Temple's bound by hand for the lowest Pᵉ level of charges −2, −1, +5 with masses 3, 1, 12

Particles 1, 2 and 3 have charges −2, −1, +5 and masses 3, 1, 12, and move in continuous space. With ħ = 1,
H = p₁²/6 + p₂²/2 + p₃²/24 − 10/r₁ − 5/r₂ + 2/r₁₂,
where r₁ and r₂ are measured from particle 3 and p₃ = −p₁ − p₂.
The Pᵉ sector has L = 1 and even parity. It has no s orbitals, so its continuum starts at E∞ = −30, the 2p energy of the pair (1, 3), whose reduced mass is 2.4. Enclose its lowest level E₁ with a single exponential, relative to the binding energy B = E∞ − E₁.

Bounds are rounded outwards (lower ones down, upper ones up). Gaps and the final percentages come from the printed numbers.

Removing the recoil. Particle 3's kinetic energy and a share of particle 1's attraction form a hydrogenic problem, with no s wave in this sector, so p₃²/24 − 2/r₁ ≥ −12 × 2²/8. That leaves an atom with a fixed centre:
H ≥ H′ = p₁²/6 + p₂²/2 − 8/r₁ − 5/r₂ + 2/r₁₂ − 6

The next level. Removing the positive term 2/r₁₂ lowers the first levels to −33.125 (2p2p), −31.38888… (2p3p), −30.78125 (2p4p) and −30.5 (2p5p). On 2p2p, 2p3p and 2p4p, r₁₂ has the matrix D ≈ [1.0254, −0.34783, −0.14466; −0.34783, 2.5114, −0.74884; −0.14466, −0.74884, 4.6064], and by Cauchy–Schwarz 1/r₁₂ is at least the operator that is D⁻¹ on them and 0 elsewhere (Bazley's projection). Adding 2D⁻¹ to their energies gives [−31.04848, 0.32268, 0.11767; 0.32268, −30.50180, 0.15434; 0.11767, 0.15434, −30.31829], with eigenvalues −31.2001, −30.5244 and −30.1441. 2p5p and the higher states stay put, so, rounding down, E₂ ≥ −30.525. With no level in between, (H − E₁)(H + 30.525) ≥ 0, which is Temple's E₁ ≥ ⟨H⟩ − σ²/(−30.525 − ⟨H⟩) for a state with ⟨H⟩ < −30.525 and variance σ².

An uncorrelated function. Take φ = A exp(−12r₁ − 0.8r₂), with wⱼ = xⱼ + iyⱼ, A = w₁z₂ − z₁w₂ and θᵢ the angle at particle i:
Hφ/φ = −2276/75 − 49/(15r₂) + 2/r₁₂ − 0.8 cos θ₃.
Here ⟨1/r₂⟩ = 0.4, ⟨1/r₁₂⟩ ≈ 0.39826 and ⟨cos θ₃⟩ = 0, so ⟨H⟩ ≈ −30.34667 − 1.30667 + 0.79652 = −30.85682, which rounds up to −30.8568. Also ⟨1/r₁₂²⟩ ≈ 0.21066, ⟨1/r₂²⟩ = 16/75, ⟨1/(r₂r₁₂)⟩ = 17283/81920, ⟨cos² θ₃⟩ = 0.2 and ⟨cos θ₃/r₁₂⟩ = 4515/524288. The covariances of 1/r₂, 1/r₁₂ and cos θ₃ are
[0.05333, 0.05167, 0; 0.05167, 0.05205, 0.008612; 0, 0.008612, 0.2000].
Weighted by the coefficients in Hφ/φ, the diagonal gives 0.5691 + 0.2082 + 0.1280 and the cross terms −0.7027, so σ² ≈ 0.2026. Subtracting 0.2026/0.3318 gives −31.468 ≤ E₁ ≤ −30.8568.

A correlated function. Take φ = A exp(−12r₁ − 0.7r₂ − 0.15r₁₂):
Hφ/φ ≈ −30.28042 − 209/(60r₂) + 2.4/r₁₂ − 0.6 cos θ₁ − 0.105 cos θ₂ − 0.7 cos θ₃.
Here ⟨1/r₂⟩ ≈ 0.42463, ⟨1/r₁₂⟩ ≈ 0.42329, ⟨cos θ₁⟩ ≈ 0.058048, ⟨cos θ₂⟩ ≈ 0.99511 and ⟨cos θ₃⟩ ≈ 0.012439, so ⟨H⟩ ≈ −30.28042 − 1.47913 + 1.01590 − 0.03483 − 0.10449 − 0.00871 = −30.89168, which rounds up to −30.891. The covariances of 1/r₂, 1/r₁₂, cos θ₁, cos θ₂ and cos θ₃ are
[0.059919, 0.058123, 0.0096872, −0.0018529, −2.3161e-5; 0.058123, 0.058872, −1.0645e-4, −0.0018249, 0.0096872; 0.0096872, −1.0645e-4, 0.19963, −3.0415e-4, −0.19814; −0.0018529, −0.0018249, −3.0415e-4, 1.5853e-4, −3.0881e-4; −2.3161e-5, 0.0096872, −0.19814, −3.0881e-4, 0.20010].
Weighted by the coefficients in Hφ/φ, the diagonal gives 0.727034 + 0.339103 + 0.071867 + 0.000002 + 0.098049 and the cross terms −1.130636, so σ² ≈ 0.10542. Subtracting 0.10542/0.366 gives −31.180 ≤ E₁ ≤ −30.891.

For scale, a separate calculation with 111 Hylleraas terms gives −31.0680614 ≤ E₁ ≤ −31.0680560, whose upper end gives B ≈ 1.07. These are several choices of exp(−αr₁ − βr₂ + γr₁₂), some tuned on a coarse grid:
choice | α, β, γ | E₁ ≤ | σ² | E₁ ≥ | gap/B
hydrogenic | 12, 30/13, 0 | −30.6518 | 2.02 | −46.6 | 15
tuned for ⟨H⟩ at γ = 0 | 12, 1.4, 0 | −31.056 | 0.3125 | −31.645 | 0.55
tuned for Temple at γ = 0 | 12, 0.8, 0 | −30.8568 | 0.2026 | −31.468 | 0.57
tuned for ⟨H⟩ | 12, 1.2, −0.2 | −31.065 | 0.0801 | −31.214 | 0.14
tuned for Temple | 12, 0.7, −0.15 | −30.891 | 0.10542 | −31.180 | 0.27
exact cusps | 12, 30/13, 0.75 | −30.846 | 5.41 | −47.7 | 16

One more term, ψ = (1 + t f) A exp(−12r₁ − 0.7r₂ − 0.15r₁₂), with t chosen for the lower bound:
f | t | E₁ ≤ | σ² | E₁ ≥ | gap/B
r₂² | 0.01 | −30.856 | 0.1055 | −31.175 | 0.30
The table leaves out f = r₁₂, r₁₂², r₁r₂ cos θ₃, (r₁ − r₂)², r₁r₂, r₁, r₂ and (r₁₂ − r₂), each of which removes under 3% of the lower bound's error. For f = r₂², in Lehmann's form, E₁ ≥ −30.525 + ‖(H + 30.525)ψ‖²/⟨ψ|H + 30.525|ψ⟩ ≈ −30.525 − (0.2399 + 2.350t + 15.27t²)/(0.3667 + 4.091t + 0.2355t²), which at t = 0.01 is at least −31.175.

Measured from −31.0680560, that function's upper bound is 20% of B higher and its lower bound 10% lower, against 190% without repulsion. Bazley's small matrix itself gives E₁ ≥ −31.201, which is 12% lower.